Bottom of the lowest band, from local energies, in an oblique lattice with plane group p1

A particle in the infinite continuum has H = −∇² + V, where

V = −C₁ + 0.6 C₂ + 0.5 C₃
C₁ = cos x
C₂ = sin y
C₃ = cos(x − y)

The coordinates are the phases bᵢ·r of the cell's reciprocal basis, so ∇² = ∂x² + 0.5∂x∂y + 1.25∂y², with energies in units of ħ²b₁²/2m. Reciprocal vectors G = (h, j) have integer entries, and |G|² = h² + 0.5hj + 1.25j². Bound the least energy E₀, which is measured from V's mean.

Bounds are rounded outwards (lower ones down, upper ones up). Percentages come from the printed numbers.

Term by term V ≥ −(1×1 + 0.6×1 + 0.5×1) = −2.1, and subdividing the cell proves V ≥ v = −1.85. To improve on E₀ ≥ −1.85, write H = (∇ + ∇S)†·(∇ + ∇S) + ε, with S real and periodic. Here ε = V + ∇²S − |∇S|² is the local energy of exp(−S). The first term is nonnegative and annihilates exp(−S), so min ε ≤ E₀ ≤ max ε (Barta).

Build S from C₁, C₂ and C₃. Each symmetrized wave C below has −∇²C = tC, so its coefficient in ∇Cᵢ·∇Cⱼ is that in CᵢCⱼ times (tᵢ + tⱼ − t)/2.

wave | t | size at most
C₁ | 1 | 1
C₂ | 1.25 | 1
C₃ | 1.75 | 1
C₄ = sin x | 1 | 1
C₅ = cos y | 1.25 | 1
C₆ = sin(x − y) | 1.75 | 1
C₇ = sin(x + y) | 2.75 | 1
C₈ = cos 2x | 4 | 1
C₉ = cos(2x − y) | 4.25 | 1
C₁₀ = sin(x − 2y) | 5 | 1
C₁₁ = cos 2y | 5 | 1
C₁₂ = cos(2x − 2y) | 7 | 1

C₁² = 1/2 + (1/2) C₈, so |∇C₁|² = 1/2 − (1/2) C₈
C₁C₂ = −(1/2) C₆ + (1/2) C₇, so ∇C₁·∇C₂ = −(1/8) C₆ − (1/8) C₇
C₁C₃ = (1/2) C₅ + (1/2) C₉, so ∇C₁·∇C₃ = (3/8) C₅ − (3/8) C₉
C₂² = 1/2 − (1/2) C₁₁, so |∇C₂|² = 5/8 + (5/8) C₁₁
C₂C₃ = (1/2) C₄ − (1/2) C₁₀, so ∇C₂·∇C₃ = (1/2) C₄ + (1/2) C₁₀
C₃² = 1/2 + (1/2) C₁₂, so |∇C₃|² = 7/8 − (7/8) C₁₂

For S = s₁C₁ + s₂C₂ + s₃C₃, ε has mean −0.5 s₁² − 0.625 s₂² − 0.875 s₃², and its terms include C₁ times −1 − s₁, C₂ times 0.6 − 1.25 s₂ and C₃ times 0.5 − 1.75 s₃.

The coefficients −1, 0.48 and 2/7 would make ∇²S cancel V. Tuned for a term-by-term estimate, S = −0.25 C₁ + 0.25 C₂ + 0.25 C₃ gives
ε = −0.125 − 0.75 C₁ + 0.2875 C₂ + 0.0625 C₃ − 0.0625 C₄ + 0.046875 C₅ − 0.015625 C₆ − 0.015625 C₇ + 0.03125 C₈ − 0.046875 C₉ − 0.0625 C₁₀ − 0.0390625 C₁₁ + 0.0546875 C₁₂.
The waves add up to at most 1.4750 in size, so E₀ ≥ −1.600.

Tuned for the true minimum, S = −0.5 C₁ + 0.29 C₂ + 0.21 C₃ gives
ε = −0.21615 − 0.5 C₁ + 0.2375 C₂ + 0.1325 C₃ − 0.0609 C₄ + 0.07875 C₅ − 0.03625 C₆ − 0.03625 C₇ + 0.125 C₈ − 0.07875 C₉ − 0.0609 C₁₀ − 0.0525625 C₁₁ + 0.0385875 C₁₂.
At (0, 3π/2), ε ≈ −0.815, and subdivision proves −0.850 ≤ ε ≤ 0.79 everywhere.

Since min ε is concave in S, it can be maximized numerically, and then proved by subdivision. The listed waves join S in order of their terms' sizes in the last ε above. The shortfall is measured from the upper end of −0.5884 ≤ E₀ ≤ −0.5883, which Ritz's method and a Schur complement give in 445 fully symmetric functions (the ground state is positive, so it has that symmetry).

waves in S | rounded coefficients of C₁, C₂, C₃ | E₀ ≥ | relative shortfall | time
C₁, C₂ and C₃ | −0.50, 0.29, 0.21 | −0.849 | 44% | 42 ms
+ C₅, C₈ | −0.68, 0.33, 0.18 | −0.747 | 27% | 50 ms
+ C₄, C₉, C₁₀ | −0.70, 0.35, 0.21 | −0.731 | 24% | 0.3 s
+ C₆, C₇, C₁₁, C₁₂ | −0.68, 0.37, 0.24 | −0.656 | 12% | 0.2 s
+ 12 more from the previous row's ε | −0.74, 0.40, 0.26 | −0.629 | 6.9% | 0.2 s
+ 24 more from the previous row's ε | −0.77, 0.40, 0.28 | −0.609 | 3.5% | 0.7 s

Add one wave to C₁, C₂ and C₃ and optimize again, for six of the nine others. C₅ with a rounded coefficient of 0.025 gives E₀ ≥ −0.823 (removing 10% of the shortfall), C₈ with 0.042 gives −0.783 (25%), C₉ with −0.010 gives −0.822 (10%) and C₁₁ with −0.021 gives −0.795 (21%). C₄ and C₁₀ each remove little or nothing.

Second-order perturbation theory gives −1²×(1/2)/1 − 0.6²×(1/2)/1.25 − 0.5²×(1/2)/1.75 ≈ −0.7154, which is provably too low, by about 22% of |E₀|.